Closed-walk bounds for the Γ-matrix Kitaev model on a modulated square lattice, K = (3, 2, 3, 1)

Spins 3/2, each with five anticommuting Hermitian matrices Γ that square to 1, sit on an infinite square lattice with a periodic pattern of couplings. Its 2D cell has four sites (A, B1, B2, C), and B1(−1,0) is B1 shifted by (−1,0) cells. Each cell's eight bonds form four symmetry classes:
class 1, K₁ = 3: A–B1, A–B2 (making three-site paths)
class 2, K₂ = 2: A–B1(−1,0), A–B2(1,0) (making three-site paths)
class 3, K₃ = 3: B1–C, B2–C(0,−1) (making three-site paths)
class 4, K₄ = 1: B1–C(1,0), B2–C(−1,−1) (making three-site paths)
A site uses a different Γ for each of its bonds in H = Σ K ΓᵢΓⱼ. Bound the ground-state energy per site, e, without assuming a flux sector.

Bounds are rounded outwards (lower ones down, upper ones up). Gaps come from the printed bounds.

Kitaev's mapping turns H into free Majorana fermions with conserved bond signs uᵢⱼ = −uⱼᵢ = ±1. For the best signs, e = −⟨|ε|⟩/2, averaged over the eigenvalues ε of Mᵢⱼ = iKuᵢⱼ. Row sums show |ε| ≤ 10. The moments μₙ = ⟨εⁿ⟩ count closed walks, and odd loops cancel against their reverses. Let w₁, w₂, w₃, w₄, w₅, w₆, w₇ be the mean product of iu around these loops, from −1 (π flux) to 1:
w₁: A–B1–C–B1(−1,0), two squares a cell
w₂: A–B1–A(1,0)–B2(1,0), one square a cell
w₃: B1–C–B2(1,1)–C(1,0), one square a cell
w₄: A–B1–C–B2(0,1)–C(−1,0)–B1(−1,0), two hexagons a cell
w₅: A–B1–A(1,0)–B2(1,0)–C(0,−1)–B2, two hexagons a cell
w₆: A–B1(−1,0)–C–B1–A(1,0)–B2(1,0), two hexagons a cell
w₇: A–B1–C(1,0)–B2(1,1)–C–B1(−1,0), two hexagons a cell
With ΣK² = 26 at A, 23 at B1 and 20 at C,
  μ₂ = 23
  μ₄ = 888 + 72w₁ + 72w₂ + 18w₃
  μ₆ = 40286 + 7452w₁ + 7776w₂ + 1782w₃ + 972w₄ + 972w₅ + 432w₆ + 108w₇
  μ₈ = 1986772 + 585648w₁ + 624960w₂ + 136908w₃ + 123120w₄ + 134784w₅ + 68544w₆ + 17136w₇ + 82620v
where −1 ≤ v ≤ 1 averages the 36 further loops a cell that 8 steps can trace.

Cauchy–Schwarz gives e ≥ −√μ₂/2 ≥ −2.3980. An even polynomial that touches t = |ε| from above at 3 and 6 uses more:
  32076 + 6075t² − 108t⁴ + t⁶ − 26244t = (t − 3)²(t − 6)²(99 + 18t + t²) ≥ 0.
Averaging gives 26244⟨|ε|⟩ ≤ 116183 − 324w₁ − 162w₃ + 972w₄ + 972w₅ + 432w₆ + 108w₇, which is at most 119153, at w₁ = −1, w₃ = −1, w₄ = 1, w₅ = 1, w₆ = 1 and w₇ = 1. So e ≥ −119153/52488 > −2.2701.

For a trial sector, take u = 1 along each bond as listed, but −1 on A–B1(−1,0) and B2–C(−1,−1), repeated in every cell. Then w₁ = −1, w₂ = −1, w₃ = −1, w₄ = 1, w₅ = 1, w₆ = 1 and w₇ = 1, and this sector has μ₄ = 726 and μ₆ = 25760. Hölder's inequality gives e ≤ −√(μ₂³/μ₄)/2 ≤ −2.0468, and polynomials under |ε| of degree 8 and 60 give −2.1981 and −2.2488. An uncertified band sum is −2.2492.

Any even polynomial above |ε| on [0, 10] bounds e from below once every loop is given its worst flux. A linear program picks one of each degree, and Sturm's theorem checks it. The last two columns describe the uncertified optimum, and like the gap they use the loop relations.
degree | loop types | e ≥ | with loop relations | relative gap to −2.2488 | touches at t | w₁, w₂, w₃, w₄
2 | 0 | −2.3980 | −2.3980 | 6.6% | 4.8 | –
4 | 3 | −2.3488 | −2.3488 | 4.4% | 4.5, 10.0 | −1, −1, −1
6 | 7 | −2.2700 | −2.2700 | 0.94% | 3.0, 6.1 | −1, −1, −1, 1
8 | 30 | −2.2700 | −2.2666 | 0.79% | 2.9, 6.0, 10.0 | −1, −1, −1, 1
10 | 116 | −2.2700 | −2.2580 | 0.41% | 2.5, 5.2, 6.5 | −0.99, −0.99, −0.99, 1
The 4834 loop relations at degree 10 are among the linear inequalities that follow when two loops' signs fix that of a third.

The best lower bound is the table's entry for degree 10 with loop relations, from a separate polynomial that isn't printed. So −2.2580 ≤ e ≤ −2.2488. At degree 10 with the loop relations, w₁ ≥ −0.8 would force e ≥ −2.2482, so over 90% of those squares have π flux; and w₂ ≥ −0.78 would force e ≥ −2.2487, so over 89% of those squares have π flux; and w₃ ≥ −0.7 would force e ≥ −2.2485, so over 85% of those squares have π flux. Only w₁, w₂ and w₃ were tested in this way.